Which operators carry a lower bound: 4 electrons in 4 orbitals of nitrous oxide

Nitrous oxide (N₂O, SMILES [N-]=[N+]=O, with its heavy atoms numbered from the left). It lies along z. Bond lengths in Å: N1–N2 1.10; N2–O 1.15. We keep 4 electrons in 4 localized RHF/cc-pVDZ orbitals, and freeze the other 18. Filled in the mean field: 1 = πx(N1–N2), 2 = πy(N1–N2). Empty: 3 = πy*(N1–N2–O), 4 = πx*(N1–N2–O).

Let a_p and b_p remove an up and a down electron from orbital p, and E_pq = a_p†a_q + b_p†b_q. Then H = Σ h_pq E_pq + ½ Σ (pq|rs) (E_pq E_rs − δ_qr E_ps) is defined by these rounded integrals, with h_pq = h_qp and (pq|rs) = (qp|rs) = (rs|pq). Any others are set to zero. That can drop small repulsion integrals. With that and the rounding, this H is only a model of the active space. Energies are in millihartree.
h11 = −2317, h22 = −2317, h33 = −1735, h44 = −1735, h14 = 24, h23 = 24
(11|11) = 587, (11|22) = 540, (11|33) = 514, (11|44) = 552, (22|22) = 587, (22|33) = 552, (22|44) = 514, (33|33) = 562, (33|44) = 522, (44|44) = 562
(12|12) = 24, (13|13) = 15, (14|14) = 155, (23|23) = 155, (24|24) = 15, (34|34) = 20
(11|14) = −9, (11|23) = −8, (22|14) = −8, (22|23) = −9, (33|14) = −20, (33|23) = −22, (44|14) = −22, (44|23) = −20
(12|34) = 19, (13|24) = 15, (14|23) = 125

E₀ is the lowest energy of this finite-basis H for 4 electrons with total spin 0. ⟨H⟩ is linear in the moments γ_pq = ⟨E_pq⟩ and Γ(pq|rs) = ⟨E_pq E_rs⟩ − δ_qr γ_ps, the spin-free one- and two-electron reduced density matrices (RDMs). As H is real, we can take the state to be real, with γ_pq = γ_qp and Γ(pq|rs) = Γ(rs|pq) = Γ(qp|sr). Minimizing ⟨H⟩ over all values of the moments that meet a chosen set of necessary conditions is a semidefinite program, and gives a lower bound (the variational 2-RDM method, or bootstrap).

Our operators are the excitations E_pq, the triplet excitations M_pq = √6 b_p†a_q, the singlet pairs S_pq = b_q a_p + b_p a_q, the triplet pairs T_pq = √6 a_q a_p, the hole pairs S† and T†, and c_p = √2 a_p and c†. The square roots only clear fractions. Averaging a state over all directions of its spin leaves γ and Γ unchanged, so we always do so, for trial states too. Then γ and Γ determine the averages of our operators' products, through ⟨a_p†a_q⟩ = γ_pq/2, ⟨a_p†b_r†b_s a_q⟩ = [2Γ(pq|rs) + Γ(ps|rq)]/6 and ⟨a_p†a_r†a_s a_q⟩ = [Γ(pq|rs) − Γ(ps|rq)]/6, and the same with a and b exchanged.

The N-representability conditions that we impose are:
- Sum rules, two for the number of electrons and one for the total spin: Σ γ_pp = 4, Σ_r Γ(pq|rr) = 3γ_pq and Σ_r Γ(pr|rq) = 0.
- The square O†O has ⟨O†O⟩ ≥ 0 for every real combination O of the operators in a chosen basis, so that their moment matrix ⟨A†B⟩ is positive semidefinite. It has a block for each type of operator, and the constant 1 counts as type E. Complete blocks give the P (S, T), Q (S†, T†) and G (E, M) conditions.

For a cubic operator O, the three-body terms cancel in the anticommutator {O†, O} = O†O + OO†, which we take as its square. So ⟨{O†, O}⟩ ≥ 0 is one more condition on the same moments (Erdahl). Cubic operators in the basis get blocks of their own, with entries ⟨{A†, B}⟩. The blocks Ec and Ma hold the products E_pq c_r (spin 1/2) and M_pq a_r (spin 3/2), and if complete they give the T2 condition. Sc and Ta hold S_pq c_r (spin 1/2) and T_pq a_r (spin 3/2), and give T1. Not all are independent, as S_pq c_r + S_qr c_p + S_rp c_q = 0.

This H is small enough to diagonalize, so we do that first. To make a trial state, we take the main kets of the exact lowest state, and optimize and round their amplitudes. This trial state, which we don't normalize, gives an upper bound. In its kets, pq creates the singlet pair a_p†b_q† + a_q†b_p†, and pp creates a_p†b_p†.
ψ = 500|11 22⟩ − 58|11 33⟩ − 58|22 44⟩ − 28|14 23⟩ + 15|33 44⟩ + 11|12 34⟩ − 8|11 44⟩ − 8|22 33⟩ − |14 33⟩ − |23 44⟩
Its energy is U ≈ −6050.708, and its correlation energy, counted from its first ket, is 69. The orbitals hold 1.95, 1.95, 0.05 and 0.05 electrons. By the gap we mean U minus the lower bound, and by a gain or loss a rise or fall of the lower bound. We also use E₀ to judge our progress and decide when to stop.

With every linear and quadratic operator in the basis the gap is 1.783, and we keep those throughout. We start with all 116 cubic operators as well. The bound is then −6051.214, and the gap is 0.506. The question is which of our operators the bound needs, if we let the gap grow to a limit of about 1.0. Choices are made before rounding, and ties or very near ties are broken arbitrarily. Gains, losses and computed bounds follow from the rounded gaps, so a very small gain or loss shows as zero. Moments, matrix entries, weights and other diagnostics are each rounded from unrounded values, so they can disagree in the last digits, or show as zero when small. Numbers are computed in floating point unless they are called proved. Proved bounds are rounded outwards, and the windows between them come from the printed numbers, as do percentages. By the minimizer we mean the optimal moments, taken near their analytic centre if they aren't unique.

block | operators | gap without it | gap with no other cubic block
Ec | 64 | 1.390 | 0.506
Ma | 24 | 0.506 | 1.390
Sc | 24 | 0.506 | 1.390
Ta | 4 | 0.506 | 1.783

To make the search smaller, we first try removing each whole block, largest first, and do so unless the total loss would be too great. That removes blocks Ma, Sc and Ta, which leaves a gap of 0.506. We then try removing each operator in turn, and drop E11c1, E11c2, E12c2, E12c3, E13c2, E13c3, E21c1, E21c3, E24c1, E24c3, E31c3, E31c4, E32c4, E33c1, E33c2, E34c1, E41c3, E42c3, E43c1, E43c2, E44c1 and E44c2, which add little. That leaves a gap of 0.509. From here we remove one operator at a time. Removing an operator is like adding an infinite ε to its diagonal entry in the moment matrix. As ε grows, the bound falls at the rate Z, the operator's diagonal entry in the certificate's Gram matrix. But Z shrinks as other operators take over, at first over the range r = −Z/(dZ/dε). So Zr is a rough guide to the loss. It is usually too low, and far too low if the others can't take over fully. One extra solve gives Z and r for every operator, from the interior-point solver's Hessian on the central path at a barrier weight of gap/200. The first time, we try every removal by solving again. After that we try the four with the least Zr, five at random, and those that lost least when last tried. We take the one that loses least, and the tables show it with a random sample of the others that we tried.

Next we remove E14c2, which leaves a gap of 0.511.

With 41 operators left, the gap is 0.511. We try 12 removals, and show 7.
operator | Z | r | Zr | loss
E12c1 | 15 | 0.00030 | 0.005 | 0.011
E22c1 | 0.17 | 0.049 | 0.008 | 0.015
E24c4 | 0.016 | 0.27 | 0.004 | 0.004
E31c1 | 0.10 | 0.39 | 0.039 | 0.033
E33c3 | 208 | 0.00033 | 0.069 | 0.034
E34c2 | 0.42 | 0.024 | 0.010 | 0.016
E43c3 | 3.7 | 0.0066 | 0.024 | 0.021
We remove E24c4, which takes two electrons from πx*(N1–N2–O) and puts one into πy(N1–N2).

Next we remove E13c4, which leaves a gap of 0.517.

With 39 operators left, the gap is 0.517. We try 8 removals, and show 6.
operator | Z | r | Zr | loss
E12c1 | 0.65 | 0.0075 | 0.005 | 0.008
E13c1 | 101 | 0.0012 | 0.12 | 0.076
E22c1 | 0.15 | 0.051 | 0.008 | 0.014
E22c2 | 0.74 | 0.0067 | 0.005 | 0.009
E23c3 | 0.046 | 0.085 | 0.004 | 0.003
E42c1 | 0.18 | 1.0 | 0.18 | 0.268
We remove E23c3, which takes two electrons from πy*(N1–N2–O) and puts one into πy(N1–N2).

With 38 operators left, the gap is 0.520. We try 12 removals, and show 8.
operator | Z | r | Zr | loss
E11c4 | 16 | 0.00078 | 0.012 | 0.023
E12c4 | 26 | 0.0013 | 0.034 | 0.069
E14c3 | 0.0041 | 1.1 | 0.005 | 0.007
E14c4 | 0.018 | 0.70 | 0.013 | 0.024
E22c1 | 0.12 | 0.050 | 0.006 | 0.015
E22c2 | 0.15 | 0.058 | 0.009 | 0.021
E32c3 | 0.14 | 0.037 | 0.005 | 0.009
E43c4 | 35 | 0.00034 | 0.012 | 0.029
We remove E14c3, which takes two electrons from πy*(N1–N2–O) and πx*(N1–N2–O) and puts one into πx(N1–N2).

With 37 operators left, the gap is 0.527. We try 8 removals, and show 7.
operator | Z | r | Zr | loss
E11c4 | 16 | 0.00082 | 0.013 | 0.023
E21c2 | 0.50 | 0.012 | 0.006 | 0.022
E22c1 | 0.12 | 0.049 | 0.006 | 0.021
E32c3 | 0.034 | 0.10 | 0.003 | 0.003
E34c2 | 0.27 | 0.026 | 0.007 | 0.012
E42c2 | 0.094 | 0.56 | 0.053 | 0.095
E43c4 | 35 | 0.00034 | 0.012 | 0.027
We remove E32c3, which takes two electrons from πy(N1–N2) and πy*(N1–N2–O) and puts one into πy*(N1–N2–O).

Next we remove E34c2, which leaves a gap of 0.541.

With 35 operators left, the gap is 0.541. We try 10 removals, and show 6.
operator | Z | r | Zr | loss
E11c3 | 46 | 0.0038 | 0.17 | 0.088
E14c4 | 0.010 | 0.77 | 0.008 | 0.015
E22c1 | 0.026 | 0.22 | 0.006 | 0.012
E31c2 | 0.15 | 1.0 | 0.15 | 0.233
E34c4 | 22 | 0.0011 | 0.024 | 0.045
E41c1 | 5.6 | 0.12 | 0.67 | 0.290
We remove E22c1, which takes two electrons from πx(N1–N2) and πy(N1–N2) and puts one into πy(N1–N2).

Next we remove E21c2, which leaves a gap of 0.554.

With 33 operators left, the gap is 0.554. We try 9 removals, and show 8.
operator | Z | r | Zr | loss
E12c1 | 0.21 | 0.077 | 0.016 | 0.048
E14c4 | 0.010 | 0.77 | 0.008 | 0.014
E23c1 | 9.3 | 0.0011 | 0.010 | 0.034
E23c2 | 139 | 0.0023 | 0.32 | 0.271
E23c4 | 0.016 | 0.88 | 0.014 | 0.030
E41c4 | 0.63 | 0.024 | 0.015 | 0.053
E43c3 | 3.7 | 0.0069 | 0.026 | 0.023
E43c4 | 41 | 0.00039 | 0.016 | 0.037
We remove E14c4, which takes two electrons from πx*(N1–N2–O) and puts one into πx(N1–N2).

With 32 operators left, the gap is 0.568. We try 11 removals, and show 9.
operator | Z | r | Zr | loss
E12c1 | 0.20 | 0.075 | 0.015 | 0.045
E22c2 | 0.22 | 0.074 | 0.016 | 0.046
E22c3 | 24 | 0.0010 | 0.024 | 0.085
E23c1 | 10 | 0.0010 | 0.010 | 0.033
E23c4 | 0.010 | 1.2 | 0.012 | 0.023
E24c2 | 95 | 0.00062 | 0.059 | 0.037
E32c1 | 2.7 | 0.16 | 0.43 | 0.265
E32c2 | 6.2 | 0.11 | 0.68 | 0.274
E43c3 | 3.5 | 0.0063 | 0.022 | 0.018
We remove E43c3, which takes two electrons from πy*(N1–N2–O) and puts one into πx*(N1–N2–O). That makes E22c3 matter more: its loss rises from 0.085 to 0.248.

With 31 operators left, the gap is 0.586. We try 9 removals, and show 8.
operator | Z | r | Zr | loss
E11c4 | 23 | 0.0038 | 0.087 | 0.124
E12c1 | 0.22 | 0.070 | 0.015 | 0.046
E23c1 | 7.8 | 0.0010 | 0.008 | 0.026
E23c4 | 0.0092 | 1.2 | 0.011 | 0.019
E31c1 | 0.14 | 0.71 | 0.10 | 0.195
E32c2 | 6.2 | 0.14 | 0.87 | 0.298
E34c3 | 115 | 0.0020 | 0.23 | 0.216
E41c4 | 0.30 | 0.049 | 0.015 | 0.032
We remove E23c4, which takes two electrons from πy*(N1–N2–O) and πx*(N1–N2–O) and puts one into πy(N1–N2).

With 30 operators left, the gap is 0.605. We try 11 removals, and show 6.
operator | Z | r | Zr | loss
E11c3 | 48 | 0.0046 | 0.22 | 0.129
E22c2 | 0.25 | 0.066 | 0.017 | 0.048
E24c2 | 120 | 0.0012 | 0.14 | 0.071
E33c3 | 331 | 0.0027 | 0.89 | 0.291
E41c4 | 0.066 | 0.10 | 0.007 | 0.014
E44c4 | 277 | 0.0012 | 0.33 | 0.229
We remove E41c4, which takes two electrons from πx(N1–N2) and πx*(N1–N2–O) and puts one into πx*(N1–N2–O).

With 29 operators left, the gap is 0.619. We try 9 removals, and show 5.
operator | Z | r | Zr | loss
E12c1 | 0.22 | 0.069 | 0.015 | 0.042
E22c2 | 0.24 | 0.067 | 0.016 | 0.044
E23c1 | 5.7 | 0.00083 | 0.005 | 0.014
E31c1 | 0.13 | 0.70 | 0.091 | 0.187
E42c2 | 0.058 | 0.90 | 0.052 | 0.081
We remove E23c1, which takes two electrons from πx(N1–N2) and πy*(N1–N2–O) and puts one into πy(N1–N2). That makes E11c3 matter more: its loss rises from 0.130 to 0.210.

With 28 operators left, the gap is 0.633. We try 9 removals, and show 5.
operator | Z | r | Zr | loss
E12c4 | 15 | 0.0013 | 0.020 | 0.035
E22c2 | 0.21 | 0.066 | 0.014 | 0.038
E31c1 | 0.13 | 0.68 | 0.088 | 0.183
E33c4 | 39 | 0.0062 | 0.24 | 0.169
E42c4 | 0.55 | 0.039 | 0.021 | 0.038
We remove E12c4, which takes two electrons from πy(N1–N2) and πx*(N1–N2–O) and puts one into πx(N1–N2). That makes E24c2 matter more: its loss rises from 0.060 to 0.158.

With 27 operators left, the gap is 0.668. We try 8 removals.
operator | Z | r | Zr | loss
E12c1 | 0.17 | 0.058 | 0.010 | 0.025
E21c4 | 14 | 0.0026 | 0.036 | 0.090
E22c2 | 0.18 | 0.057 | 0.010 | 0.025
E22c3 | 45 | 0.014 | 0.63 | 0.268
E23c2 | 182 | 0.0078 | 1.4 | 0.432
E34c3 | 137 | 0.0029 | 0.40 | 0.223
E34c4 | 12 | 0.0021 | 0.025 | 0.048
E42c4 | 0.42 | 0.036 | 0.015 | 0.024
We remove E42c4, which takes two electrons from πy(N1–N2) and πx*(N1–N2–O) and puts one into πx*(N1–N2–O).

With 26 operators left, the gap is 0.692. We try 9 removals, and show 5.
operator | Z | r | Zr | loss
E12c1 | 0.040 | 0.092 | 0.004 | 0.003
E13c1 | 132 | 0.0016 | 0.21 | 0.116
E21c4 | 13 | 0.0025 | 0.033 | 0.083
E22c2 | 0.040 | 0.090 | 0.004 | 0.003
E33c4 | 47 | 0.011 | 0.52 | 0.247
We remove E12c1, which takes two electrons from πx(N1–N2) and πy(N1–N2) and puts one into πx(N1–N2).

Next we remove E22c2, which leaves a gap of 0.695.

With 24 operators left, the gap is 0.695. We try 8 removals, and show 7.
operator | Z | r | Zr | loss
E11c4 | 31 | 0.0052 | 0.16 | 0.255
E13c1 | 132 | 0.0016 | 0.21 | 0.115
E21c4 | 13 | 0.0025 | 0.033 | 0.081
E22c4 | 49 | 0.013 | 0.64 | 0.165
E31c1 | 0.11 | 0.81 | 0.089 | 0.155
E34c4 | 13 | 0.0020 | 0.026 | 0.049
E42c2 | 0.062 | 1.2 | 0.074 | 0.111
We remove E34c4, which takes two electrons from πx*(N1–N2–O) and puts one into πy*(N1–N2–O).
The new minimizer has Γ(12|34) = −0.0470 (−0.0443 in ψ; coefficient 38 in ⟨H⟩, counting every term with this moment) and Γ(22|44) = 0.0725 (0.0699 in ψ). For A = E21c4, B = E34c4, C = E13c1 and D = E11c3,
⟨{A†, A}⟩ = 2γ22 + Γ(11|44) + 2Γ(12|21) − Γ(22|44) = 0.0414
⟨{A†, B}⟩ = Γ(12|34) = −0.04695, ⟨{B†, B}⟩ = γ33 − Γ(33|44) + Γ(44|44) = 0.0547
⟨{A†, C}⟩ = −Γ(13|42) = 0.0031, ⟨{B†, C}⟩ = 0, ⟨{C†, C}⟩ = 2γ11 − Γ(11|11) + Γ(11|33) + 2Γ(13|31) = 1.9572
⟨{A†, D}⟩ = −Γ(12|43) = 0.0059, ⟨{B†, D}⟩ = 0, ⟨{C†, D}⟩ = −γ11 − Γ(11|11) = −3.8857, ⟨{D†, D}⟩ = 2γ11 + 2Γ(11|11) = 7.771
So O = A + 0.8B − 0.4C − 0.2D has ⟨{O†, O}⟩ = −0.0013, against 0.00086 in ψ.

With 23 operators left, the gap is 0.744. We try 9 removals, and show 5.
operator | Z | r | Zr | loss
E21c4 | 4.8 | 0.012 | 0.058 | 0.051
E31c1 | 0.081 | 0.63 | 0.051 | 0.119
E42c1 | 0.16 | 0.92 | 0.15 | 0.262
E43c4 | 123 | 0.0019 | 0.23 | 0.323
E44c3 | 50 | 0.011 | 0.55 | 0.242
We remove E21c4, which takes two electrons from πx(N1–N2) and πx*(N1–N2–O) and puts one into πy(N1–N2). That makes E13c1 matter more: its loss rises from 0.148 to 0.292.

Every removal that we try now would take the gap past our limit, so we stop. A check of all the removals shows that the cheapest, of E31c2, would raise it to 1.060. We end with these 22 cubic operators, for which the bound is −6051.503 and the gap is 0.795:
Block Ec: E11c3, E11c4, E13c1, E14c1, E22c3, E22c4, E23c2, E24c2, E31c1, E31c2, E32c1, E32c2, E33c3, E33c4, E34c3, E41c1, E41c2, E42c1, E42c2, E43c4, E44c3, E44c4

Losses don't add. Two operators that can stand in for each other lose more together than the sum, and two that need each other lose less. We try a random 40 of the 231 pairs that share an orbital or a block. These are the three that lose most relative to the sum, the two that lose least, and three more at random:
A | B | without A | without B | without both
E13c1 | E22c4 | 0.292 | 0.274 | 0.619
E13c1 | E33c4 | 0.292 | 0.293 | 0.646
E14c1 | E24c2 | 0.530 | 0.292 | 0.601
E14c1 | E42c2 | 0.530 | 0.367 | 0.575
E23c2 | E33c3 | 0.530 | 0.550 | 0.571
E23c2 | E41c1 | 0.530 | 0.510 | 0.895
E32c1 | E41c1 | 0.510 | 0.510 | 0.513
E34c3 | E44c3 | 0.431 | 0.293 | 0.782

For comparison, a greedy search upwards from no cubic operators picks these, with the gap after each: M12a4 and M43a4 → 1.568; M21a4 → 1.441. It takes three more steps, to a gap of 1.402 with 7 operators added in all, but we undo them because they gain less per operator than this search's threshold for a last step, about 1.5% of the gap. The operators left by pruning had no such threshold to meet, so the comparison isn't on equal terms.

The dual solution is a certificate: it writes ⟨H⟩ as the bound plus nonnegative terms, such as weighted squares. A term's slack is its value in ψ, so the slacks add up to the gap and show where the bound, or ψ, falls short. In a tight certificate, an operator's square can therefore have a large weight only if the operator nearly annihilates ψ. A certificate's split into squares isn't unique, so squares that we quote in different places can come from different splits.

The sum-of-squares certificate for the conditions that we chose, rounded to rational numbers and verified in exact arithmetic, proves E₀ ≥ −6051.504. These are some of its main squares:
weight | operator | slack
110 | E14 + E23 + 0.25 E32 + 0.25 E41 + … | 0.50
4.4 | S11† + S22† + 0.14 S33† + 0.14 S44† + … | 0.01
406 | E44c4 + 0.7 E14c1 + 0.68 E24c2 + 0.67 E34c3 + … | 0.06
406 | E33c3 + 0.7 E23c2 + 0.68 E13c1 + 0.67 E43c4 + … | 0.06
2.0 | E11c3 + 0.96 E44c3 + 0.54 E23c2 + 0.51 E13c1 + … | 0.01
2.0 | E22c4 + 0.96 E33c4 + 0.54 E14c1 + 0.51 E24c2 + … | 0.01
To see why E14 and E32 go together, note that E14|14 23⟩ = 2 E32|11 22⟩ and E14|12 34⟩ = −E32|11 22⟩. In ψ, |14 23⟩, |12 34⟩ and |11 22⟩ have amplitudes −28, 11 and 500, so they cancel in E14 + 0.13 E32. Its square averages to 0.026 in ψ, against 0.062 for E14 alone.
Note that S11†|22 44⟩ = S44†|11 22⟩. These kets have amplitudes −58 and 500 in ψ, so they cancel in S11† + 0.12 S44†. Its square averages to 0.0021 in ψ, against 0.056 for S11† alone.

With the trial state, we have proved −6051.504 ≤ E₀ ≤ −6050.708, a window of 0.796, or 1.2% of ψ's correlation energy. Our earlier diagonalization gave E₀ ≈ −6050.721, so the lower bound is off by 0.783 and the upper by 0.013.